Temple's bound for an excited level of Be₂Li₄H₂²¹⁺ as a piece of the diamond lattice

Nuclei 1–8, of charges 4, 1, 3, 3, 3, 3, 1, 4, are fixed at (0,0,3), (1,1,2), (2,0,1), (2,2,3), (3,1,0), (3,3,2), (4,2,1) and (5,3,0), in units of 0.6/√3. An electron in ℝ³, at distances r₁, …, r₈ from them, has H = −½Δ − 4/r₁ − 1/r₂ − 3/r₃ − 3/r₄ − 3/r₅ − 3/r₆ − 1/r₇ − 4/r₈ in atomic units. We enclose the lowest level E that transforms like y+z under C₂h, about the centroid, from a trial function's mean ⟨H⟩ and variance σ².

Bounds are rounded outwards (lower ones down, upper ones up), and gaps come from the printed numbers. Each basis's ⟨H⟩ and Eckart's numerator are rounded up, and ρ and Eckart's denominator down.

The point group C₂h makes the sites within {1,8}, {2,7} and {3–6} equivalent. The distances, which the sums use unrounded, are
site | to 1 | to 2 | to 3 | to 4 | to 5 | to 6 | to 7 | to 8 | others' charge/distance, summed
1 | 0 | 0.6 | 0.980 | 0.980 | 1.51 | 1.51 | 1.70 | 2.27 | 14.1
2 | 0.6 | 0 | 0.6 | 0.6 | 0.980 | 0.980 | 1.15 | 1.70 | 26.0
3 | 0.980 | 0.6 | 0 | 0.980 | 0.6 | 1.15 | 0.980 | 1.51 | 20.1

All trial functions below have E's symmetry. If ρ is at most the next level of that symmetry, then ⟨(H−E)(H−ρ)⟩ ≥ 0, so E ≥ ⟨H⟩ − σ²/(ρ − ⟨H⟩) once ⟨H⟩ < ρ. Birman–Schwinger with N Sturmian shells on each of the 8 sites and a bounded tail certifies these floors under the first three such levels:
N | lowest | second | third | time
2 | −44.1 | −32.2 | −32.1 | 50 ms
4 | −27.1 | −17.8 | −16.3 | 50 ms
6 | −24.8 | −15.1 | −13.7 | 0.1 s
8 | −24.5 | −14.6 | −13.3 | 0.5 s
12 | −24.27 | −14.48 | −13.21 | 7.7 s
So take ρ = −14.5.

As a first trial function u, add up
e^(−1.5rᵢ²) + 10e^(−8rᵢ²) + 4e^(−50rᵢ²) for i = 3,5, and its negative for i = 4,6.
With T = −½Δ and V = T − H, normalized u has ⟨T⟩ = 9.35, ⟨V⟩ = 33.14, ‖Tu‖² = 207.1, 2⟨Tu,Vu⟩ = 835.4 and ⟨V²⟩ = 1236.8. So ⟨H⟩ is in [−23.79, −23.78] and σ² = ‖Hu‖² − ⟨H⟩² ≈ 207.1 − 835.4 + 1236.8 − 565.8, from unrounded integrals, is at most 42.8, which gives E ≥ −23.79 − 42.8/9.28 ≥ −28.5.

Now give each site Gaussians with exponents 0.15×2.5ʲ, j = 0–32 for s, 0–16 for p, 0–7 for d and 2–5 for f, and keep their combinations of that symmetry; the interval integrals take 60 s. Temple uses the Ritz vector, and Lehmann's bound is Temple's maximized over the basis, which grows in j or in angular momentum, whichever gives the smaller σ². The split is the percentage of σ² within 0.03 of a site, from 0.03 to 0.3, and beyond 0.3 (uncertified).
basis | size | ⟨H⟩ | σ² ≤ | split | Temple | Lehmann | its gap/(−E)
s, j≤4 | 5 | −23.64 | 48.9 | 37/52/11 | −29.0 | −27.1 | 14%
s, j≤7 | 8 | −24.01 | 27.1 | 75/17/8 | −26.9 | −25.9 | 7.8%
s, j≤11 | 12 | −24.024 | 8.53 | 52/22/26 | −24.92 | −24.70 | 2.8%
sp, j≤11 | 72 | −24.211 | 4.45 | 94/3/3 | −24.67 | −24.58 | 1.5%
sp, j≤16 | 102 | −24.2112 | 0.667 | 66/16/18 | −24.280 | −24.275 | 0.26%
sp, j≤21 | 107 | −24.2112 | 0.280 | 18/39/43 | −24.241 | −24.237 | 0.11%
spd, j≤21 | 179 | −24.21564 | 0.0541 | 82/9/9 | −24.2213 | −24.2210 | 0.022%
spd, j≤26 | 184 | −24.21564 | 0.0147 | 35/34/31 | −24.2172 | −24.2170 | 0.0056%
spdf, j≤26 | 236 | −24.215733 | 0.00572 | 82/10/8 | −24.21633 | −24.21628 | 0.0023%
spdf, j≤32 | 242 | −24.215733 | 0.00151 | 29/38/33 | −24.21589 | −24.21586 | 0.00052%
In the last row Temple's bound is 0.00151/9.72 ≈ 0.00016 under ⟨H⟩, and beats the Sturmian floor −24.27.

Raising the top exponent from 3576 to 349246 divides σ² by 6.7 and lifts Temple's bound by 0.39, while the unrounded ⟨H⟩ moves by 5×10⁻⁵. In the row s, j≤4, Lehmann's vector cuts Temple's error, measured from −24.215733, 1.7-fold although only 67% of it is the wanted state; 14% is the last row's second Ritz state, at −14.5.

Leaving out some of the 242 functions moves the two unrounded bounds as follows:
left out | ⟨H⟩ rises by | Lehmann falls by
j>11 | 4.4×10⁻⁵ | 0.25
exponents up to 0.375 | 1.0×10⁻⁷ | 2.8×10⁻⁷
p | 0.0039 | 0.024
d | 0.0020 | 0.0097
f | 8.6×10⁻⁵ | 0.00067
those on {1,8} | 0.00010 | 0.00025
those on {2,7} | 0.00015 | 0.0015
those on {3–6} | 0.70 | 1.5

The second level's floor from N = 2, −32.2, is under E itself and can't serve as ρ. With ρ = −17.8 from N = 4, Temple's last gap would be 0.00024 in place of 0.00016. Lehmann's method with two levels under ρ = −13.3 gives E ≥ −24.21584. Its floor for the second level of this symmetry, with the second Ritz value, puts that level in [−14.4615, −14.4603], which is [9.7542, 9.7556] above E. By Eckart's inequality, at most (⟨H⟩ − E)/(ρ − E) ≤ 0.00011/9.71 ≤ 1.2×10⁻⁵ of the last Ritz vector's squared norm lies outside the true state. Altogether −24.21584 ≤ E ≤ −24.215733.